Order of two Bloch levels at Z in a tetragonal lattice with space group P4₂/mnm

A particle in the infinite continuum has H = −∇² + V, with

V = 0.4 C₁ + C₂
C₁ = cos x cos z + cos y cos z
C₂ = sin x sin y cos z

The coordinates are the phases bᵢ·r of the cell's reciprocal basis, so ∇² = ∂x² + ∂y² + 0.75∂z², with energies in units of ħ²b₁²/2m. Reciprocal vectors G = (h, j, l) have integer entries, and |G|² = h² + j² + 0.75l².

At Bloch vector k = (0, 0, 1/2), sector A is even under (x, y, z) → (y, x, z), and odd under (−y, −x, z) and (−y, −x, −z). Sector B is even under (x, y, −z), and odd under (−y, −x, z) and (y, x, z). Bound their lowest levels, E_A and E_B, and Δ = E_B − E_A.

Bounds are rounded outwards (lower ones down, upper ones up), and each term in a sum's upper bound is rounded up. Percentages and bounds on Δ come from the printed numbers.

Term by term V ≥ −(0.4×2 + 1×1) = −1.8, and subdividing the cell proves V ≥ v = −1.17.

Sector A has symmetrized waves of kinetic energy 1.1875, 2.1875, 2.6875, …, of which ten are needed.

function | kinetic energy t | mean square
f₁ = sin x cos(z/2) + sin y cos(z/2) | 1.1875 | 1/2
f₂ = sin(x + y) cos(z/2) | 2.1875 | 1/4
f₃ = sin x cos(3z/2) + sin y cos(3z/2) | 2.6875 | 1/2
f₄ = sin(x + y) cos(3z/2) | 3.6875 | 1/4
f₅ = sin 2x cos(z/2) + sin 2y cos(z/2) | 4.1875 | 1/2
f₆ = sin(2x + y) cos(z/2) + sin(x + 2y) cos(z/2) | 5.1875 | 1/2
f₇ = sin(2x − y) cos(z/2) − sin(x − 2y) cos(z/2) | 5.1875 | 1/2
f₈ = sin 2x cos(3z/2) + sin 2y cos(3z/2) | 5.6875 | 1/2
f₉ = sin(2x + y) cos(3z/2) + sin(x + 2y) cos(3z/2) | 6.6875 | 1/2
f₁₀ = sin(2x − y) cos(3z/2) − sin(x − 2y) cos(3z/2) | 6.6875 | 1/2

C₁f₁ = (1/2) f₂ + (1/2) f₄ + (1/4) f₅ + (1/4) f₈
C₂f₁ = (1/4) f₁ + (1/4) f₃ − (1/8) f₆ + (1/8) f₇ − (1/8) f₉ + (1/8) f₁₀
Vf₁ = 0.25 f₁ + 0.2 f₂ + 0.25 f₃ + 0.2 f₄ + 0.1 f₅ − 0.125 f₆ + 0.125 f₇ + 0.1 f₈ − 0.125 f₉ + 0.125 f₁₀

So f₁ has energy θ = 1.1875 + 0.25 = 1.4375, and squared couplings (after normalization) w₂ = 0.2²/2 = 0.02, w₃ = 0.25² = 0.0625, w₄ = 0.2²/2 = 0.02, w₅ = 0.1² = 0.01, w₆ = 0.125² = 0.015625, w₇ = 0.125² = 0.015625, w₈ = 0.1² = 0.01, w₉ = 0.125² = 0.015625 and w₁₀ = 0.125² = 0.015625. Orthogonal to f₁, H ≥ t + v ≥ 2.1875 − 1.17 = 1.0175. By the Schur complement, any E below 1.0175 with Σ w/(t + v − E) ≤ θ − E is a lower bound. At E = 0.95 the sum is 0.02/0.0675 + 0.0625/0.5675 + 0.02/1.5675 + 0.01/2.0675 + 0.03125/3.0675 + 0.01/3.5675 + 0.03125/4.5675 ≤ 0.297 + 0.111 + 0.013 + 0.005 + 0.011 + 0.003 + 0.007 = 0.447, and θ − E = 0.4875, so E_A ≥ 0.95. Temple's inequality gives nothing from f₁, since 1.0175, the bound on the sector's second level, doesn't exceed θ. V averages 0 in f₃, so f₁ + u f₃ has energy (1.4375 + 0.5 u + 2.6875 u²)/(1 + u²), and u = −0.19 gives E_A ≤ 1.39.

Sector B starts at t = 1.1875, 2.6875, 4.1875, …, of which seven are needed.

function | t | mean square
g₁ = cos x cos(z/2) − cos y cos(z/2) | 1.1875 | 1/2
g₂ = cos 2x cos(z/2) − cos 2y cos(z/2) | 4.1875 | 1/2
g₃ = cos(2x + y) cos(z/2) − cos(x + 2y) cos(z/2) | 5.1875 | 1/2
g₄ = cos(2x − y) cos(z/2) − cos(x − 2y) cos(z/2) | 5.1875 | 1/2
g₅ = cos 2x cos(3z/2) − cos 2y cos(3z/2) | 5.6875 | 1/2
g₆ = cos(2x + y) cos(3z/2) − cos(x + 2y) cos(3z/2) | 6.6875 | 1/2
g₇ = cos(2x − y) cos(3z/2) − cos(x − 2y) cos(3z/2) | 6.6875 | 1/2

C₁g₁ = (1/4) g₂ + (1/4) g₅
C₂g₁ = −(1/8) g₃ + (1/8) g₄ − (1/8) g₆ + (1/8) g₇
Vg₁ = 0.1 g₂ − 0.125 g₃ + 0.125 g₄ + 0.1 g₅ − 0.125 g₆ + 0.125 g₇

Here θ = 1.1875, and w₂ = 0.1² = 0.01, w₃ = 0.125² = 0.015625, w₄ = 0.125² = 0.015625, w₅ = 0.1² = 0.01, w₆ = 0.125² = 0.015625 and w₇ = 0.125² = 0.015625. E must stay below 2.6875 − 1.17 = 1.5175. At E = 1.16 the sum is 0.01/1.8575 + 0.03125/2.8575 + 0.01/3.3575 + 0.03125/4.3575 ≤ 0.0054 + 0.0110 + 0.0030 + 0.0072 = 0.0266, and θ − E = 0.0275, so E_B ≥ 1.16. Temple's inequality, with variance Σw = 0.0825, gives 1.1875 − 0.0825/0.33 ≥ 0.937. V averages −0.125 in g₃, so g₁ + u g₃ has energy (1.1875 − 0.25 u + 5.0625 u²)/(1 + u²), and u = 0.032 gives E_B ≤ 1.184.

So far −0.23 ≤ Δ ≤ 0.234, which leaves the order open. Now let P project on a sector's n functions of least kinetic energy, listed above or not. Ritz's upper bound ignores the rest. Schur's lower bound keeps the couplings to them, but lowers V to −1.17 among them. Aronszajn's lowers W = V + 1.17 ≥ 0 to WP(PWP)⁻¹PW, and also bounds the second level, which Temple's inequality needs.

sector | n | Ritz (upper) | Schur | Aronszajn | Temple | (upper − best lower)/splitting | time
A | 1 | 1.44 | 0.95 | 0.97 | no bound | 260% | 4 ms
A | 3 | 1.374 | 1.335 | 1.336 | 1.247 | 21% | 4 ms
A | 7 | 1.358 | 1.346 | 1.346 | 1.299 | 6.6% | 4 ms
A | 18 | 1.349052 | 1.348988 | 1.348989 | 1.348276 | 0.035% | 5 ms
A | 42 | 1.3489968 | 1.3489951 | 1.3489951 | 1.3489640 | 0.00094% | 8 ms
B | 1 | 1.188 | 1.161 | 1.161 | 0.937 | 15% | 4 ms
B | 3 | 1.185 | 1.162 | 1.163 | 1.134 | 12% | 4 ms
B | 7 | 1.1741 | 1.1667 | 1.1668 | 1.1526 | 4.0% | 4 ms
B | 16 | 1.168299 | 1.168267 | 1.168267 | 1.168074 | 0.018% | 5 ms
B | 36 | 1.16827037 | 1.16827033 | 1.16827033 | 1.16826994 | 2.2×10⁻⁵% | 7 ms

Hence −0.18072647 ≤ Δ ≤ −0.18072473, and B is lower. Among all the levels at this k (uncertified), E_A is shared by bands 9 and 10 and E_B is shared by bands 7 and 8.

First-order perturbation theory gives Δ = −0.25. Second order gives 1.4375 − 0.02/1 − 0.0625/1.5 − 0.02/2.5 − 0.01/3 − 0.03125/4 − 0.01/4.5 − 0.03125/5.5 ≈ 1.34878 for A, which is provably too low, by about 0.12% of |Δ|. For B it gives 1.1875 − 0.01/3 − 0.03125/4 − 0.01/4.5 − 0.03125/5.5 ≈ 1.16845, which is provably too high, by about 0.099% of |Δ|.

Against E_A ≈ 1.34900, at n = 7 the Ritz value, 1.35775, is 0.00875 too high and the Schur bound, 1.34678, is 0.00222 too low. The omitted part of the state has mean kinetic energy 6.5 and mean potential −0.2 (uncertified), where the bound assumes −1.17. Giving every omitted function the least of their kinetic energies, 5.6875, makes the Schur bound 1.34377, which multiplies its error by 2.4. Using the floor −1.8 instead makes the Schur bound 1.34468, which multiplies its error by 1.9.